The vertical singlet–triplet gap of oxygen difluoride, by partitioning

Oxygen difluoride, OF₂, lies in the yz plane, with z pointing from O along the bisector of its two equal bonds. It has O–F = 1.40 Å and ∠FOF = 104°. Ĥ is the Coulomb Hamiltonian of 20 electrons (6 more are frozen) in 12 orbitals: 3a₁² 2b₂² 4a₁² 1b₁² 5a₁² 3b₂² 1a₂² 4b₂² 6a₁² 2b₁² of Hartree–Fock (RHF) in cc-pVDZ, and the 2 virtual combinations closest to the STO-3G space. Its rounded integrals define a finite-basis problem, not the continuum one. Energies are in mEh, with totals counted from E(RHF) = −273.464 Eh. The Fock levels are 3a₁ −1761 (69% on F), 2b₂ −1642 (94% on F), 4a₁ −1287 (60% on O), 1b₁ −819 (59% on F), 5a₁ −801 (74% on F), 3b₂ −799 (69% on F), 1a₂ −721 (100% on F), 4b₂ −677 (96% on F), 6a₁ −649 (65% on F), 2b₁ −578 (60% on O), 7a₁ 188 (51% on F) and 5b₂ 235 (59% on O). Percentages are uncertified weights of orbitals on sets of like atoms and, below, of vectors in excitations i → a of the RHF determinant (only the largest are listed). The active orbitals are then relaxed to minimize the mean energy of the two states below (CASSCF), and keep their names.

Bound G = E(triplet) − E(singlet) between the lowest states of each spin in these orbitals (labels in C₂v), from growing sets of perturbatively selected configurations. Bounds are rounded outwards. Widths are taken from the printed bounds; other table entries, intermediate steps and diagnostics use unrounded values.

As an exception, the bounds on G come from the printed bounds on the two energies. The Ritz bound U is rounded up.

Each set starts from the heaviest configuration in its spin's lowest state, as found by an untimed diagonalization. The kept configurations give a Ritz bound U, with residual r. Replacing Ĥ's block among the others by anything smaller gives a lower bound, as a small Schur complement. Two choices are a flat floor q, and a scaled diagonal U + κ(D − U), with D each configuration's mean energy. The best q and κ are found from that whole block, and proved by Cholesky factorizations. For small r, the scaled bound is usually about U − e₂/κ, where e₂ = Σr²/(D − U) is the second-order correction.

The singlet (480 ¹A₁ states) starts from RHF's occupations. Its largest second-order terms are 22.6 (3b₂ 6a₁ → 7a₁ 5b₂), 15.7 (3b₂² → 5b₂²) and 15.5 (5a₁ 3b₂ → 7a₁ 5b₂). With a residual norm of 440.76 and q = 168, the flat bound is 86.32 − √(81.68² + 440.76²) ≈ −362.0.
kept | ms | U | ‖r‖ | q | flat bound | e₂ | κ | scaled bound | state that limits κ
1 | 86 | 4.7 | 441 | 168 | −362.0 | 143 | 0.24 | −296.1 | 34% 6a₁ → 7a₁
5 | 95 | −29.9 | 384 | 184 | −332.2 | 104 | 0.30 | −259.0 | 37% 6a₁ → 7a₁
15 | 88 | −80.1 | 298 | 217 | −375.9 | 48.9 | 0.39 | −236.0 | 33% 4b₂ → 5b₂
44 | 74 | −113.2 | 176 | 343 | −248.6 | 12.9 | 0.45 | −147.8 | 23% 1a₂² → 7a₁²
102 | 83 | −124.6 | 73.8 | 550 | −230.7 | 1.85 | 0.48 | −185.5 | 20% 1b₁ 1a₂ → 7a₁ 5b₂
216 | 170 | −126.37 | 28.8 | 737 | −127.57 | 0.254 | 0.52 | −126.99 | 28% 1a₂ 4b₂ 2b₁ → 7a₁ 5b₂²
With 102 kept, the scaled bound is 59 under the uncertified −126.623, and the flat one 100. Plain U − e₂ is no bound: with 44 kept it gives −126.1, above that −126.623.

The triplet (524 ³B₁ states) starts from 2b₁ → 7a₁. Its largest second-order terms are 33.1 (1b₁ 3b₂ → 7a₁ 5b₂), 29.1 (1a₂ → 5b₂) and 17.5 (1a₂ 6a₁ → 7a₁ 5b₂). With a residual norm of 453.76 and q = 198, the flat bound is 184.01 − √(13.99² + 453.76²) ≈ −270.0.
kept | ms | U | ‖r‖ | q | flat bound | e₂ | κ | scaled bound | state that limits κ
1 | 130 | 170.1 | 454 | 198 | −270.0 | 235 | 0.06 | −252.4 | 40% 1b₁ → 7a₁
6 | 120 | 120.1 | 362 | 308 | −180.9 | 113 | 0.26 | −137.7 | 56% 4b₂ 2b₁ → 7a₁ 5b₂
15 | 100 | 100.3 | 339 | 362 | −222.4 | 92.2 | 0.35 | −142.8 | 28% 6a₁ 2b₁ → 7a₁²
47 | 98 | 40.8 | 227 | 554 | −156.3 | 27.9 | 0.44 | −74.7 | 25% 4b₂² 2b₁ → 7a₁ 5b₂²
111 | 140 | 21.0 | 135 | 555 | −135.0 | 8.29 | 0.48 | −1.7 | 28% 1a₂² 2b₁ → 7a₁ 5b₂²
236 | 250 | 13.5 | 64.6 | 976 | 8.3 | 1.43 | 0.58 | 10.7 | 24% 1b₁ 1a₂ 4b₂ 2b₁ → 7a₁² 5b₂²
With 111 kept, the scaled bound is 14 under the uncertified 11.947, and the flat one 150. Plain U − e₂ is no bound: with 47 kept it gives 12.9, above that 11.947. Ignoring the signs outside the kept 111, as Gershgorin's discs do, would cut κ from 0.48 to −0.80.

Factorizations show that no other symmetry of either spin in this space falls below its bound. Row by row, with the better lower bound, G lies in [−257.1, 466.2], [−107.8, 379.1], [−62.7, 336.3], [38.5, 188.6], [122.9, 206.5] and [137.07, 140.49]. The last is [3.729, 3.823] eV, with a width of 2.5% of the uncertified |G| = 138.6 mEh. In this space the singlet is lower, as row 4 is the first to show.

Varying ∠FOF, with new orbitals and about 45% kept:
∠FOF | singlet | energy | triplet | energy | G
90° | ¹A₁, 90% RHF's occupations | [−116.19, −115.61] | ³A₂, 85% 2b₁ → 5b₂ | [29.4, 32.2] | [145.01, 148.39]
104° | ¹A₁, 90% RHF's occupations | [−126.99, −126.37] | ³B₁, 85% 2b₁ → 7a₁ | [10.7, 13.5] | [137.07, 140.49]
110° | ¹A₁, 90% RHF's occupations | [−124.98, −124.36] | ³B₁, 86% 2b₁ → 7a₁ | [−0.3, 2.2] | [124.06, 127.18]
130° | ¹A₁, 88% RHF's occupations | [−99.27, −98.46] | ³B₁, 87% 2b₁ → 7a₁ | [−24.6, −22.0] | [73.86, 77.27]
150° | ¹A₁, 85% RHF's occupations | [−104.5, −51.0] | ³B₁, 87% 2b₁ → 7a₁ | [−28.1, −25.6] | [22.9, 78.9]
170° | ¹A₁, 74% RHF's occupations | [−197.5, 8.7] | ³B₁, 85% 2b₁ → 7a₁ | [−9.4, −6.7] | [−18.1, 190.8]

So G falls at each step up to 130°.